A local average in the hard-core lattice gas on the square lattice with third neighbours

The infinite square lattice with third neighbours has a site at each integer (x,y). Bonds join sites that differ by (1,0), (0,1), (2,0) or (0,2). Each site holds n = 0 or 1 particles. The Boltzmann weight has a factor (1 − nᵢnⱼ) for each bond and (1/2)^nᵢ for each site. Bound ⟨nᵢ⟩ on site (0,0), averaged over the lattice's symmetries, in any periodic Gibbs state.

Bounds are rounded outwards (lower ones down, upper ones up), and the gaps between them come from the printed numbers.

Averaging over lattice symmetries keeps a state Gibbs. In a Gibbs state any finite set of free sites has Boltzmann probabilities given its boundary (the Dobrushin–Lanford–Ruelle equations), but the boundary's distribution is unknown. So any quantity's average lies between its least and greatest conditional mean, and terms that average to zero by symmetry may be added to it first. The tables give these conditional means, with one boundary state for each distinct row of means, and in each ⟨X⟩ is the wanted average. Boundary states that break an exclusion, or leave the free sites no allowed state, cannot occur and are left out.

Let site 0 = (0,0) be free, with the boundary 1 = (1,0), 2 = (−1,0), 3 = (0,1), 4 = (0,−1), 5 = (2,0), 6 = (−2,0), 7 = (0,2), 8 = (0,−2). Take X = n₀ and Y = (n₁ + n₂ + n₃ + n₄ + n₅ + n₆ + n₇ + n₈)/8. By symmetry ⟨X⟩ = ⟨Y⟩.
boundary | odds 0:1 | X | Y | X − (8/11)(X − Y) | X − (2/5)(X − Y)
00000000 | 2:1 | 1/3 | 0 | 1/11 | 1/5
00000001 | 1:0 | 0 | 1/8 | 1/11 | 0.050
00000011 | 1:0 | 0 | 1/4 | 0.182 | 0.100
00000111 | 1:0 | 0 | 3/8 | 0.273 | 0.150
00001111 | 1:0 | 0 | 1/2 | 0.364 | 1/5
X − (8/11)(X − Y) is least at 00000000 and 00000001, so ⟨X⟩ ≥ 1/11. X − (2/5)(X − Y) is greatest at 00000000 and 00001111, so ⟨X⟩ ≤ 1/5.

Using every such identity gives a linear program for the boundary states' probabilities. Each row below adds one set of free sites, which replaces any that it contains. Gaps are relative to |⟨nᵢ⟩|, which is 0.118 at the last row's midpoint.
region added | unknowns | ⟨nᵢ⟩ ≥ | ⟨nᵢ⟩ ≤ | gap | time
each single site | 15 | 0.090 | 0.200 | 93% | 0.02 s
(0,0), (0,1) | 105 | 0.090 | 0.143 | 45% | 0.04 s
(0,0), (0,2) | 258 | 0.096 | 0.138 | 36% | 0.1 s
(0,0), (1,0), (0,1) | 903 | 0.103 | 0.133 | 25% | 2 s
(0,0), (0,1), (0,2) | 1,092 | 0.103 | 0.132 | 25% | 4 s
(0,0), (1,0), (0,1), (1,1) | 664 | 0.103 | 0.132 | 25% | 1 s

In row 3, the range is [0.000, 0.251] from one region and its own symmetries alone, [0.090, 0.177] with identities between single sites and [0.090, 0.145] with some of those between pairs. Using translations as the only lattice symmetry gives [0.090, 0.147]. The largest shifts, in total variation, that each neighbour alone can cause in a site's distribution sum to as much as 8×1/3 ≈ 2.67, so Dobrushin's criterion does not apply. With the weight (1/2)^(nᵢ) changed to w^(nᵢ), row 3 gives [0.073, 0.087] at w = 1/5, [0.087, 0.114] at w = 1/3, [0.102, 0.157] at w = 2/3 and [0.105, 0.169] at w = 4/5.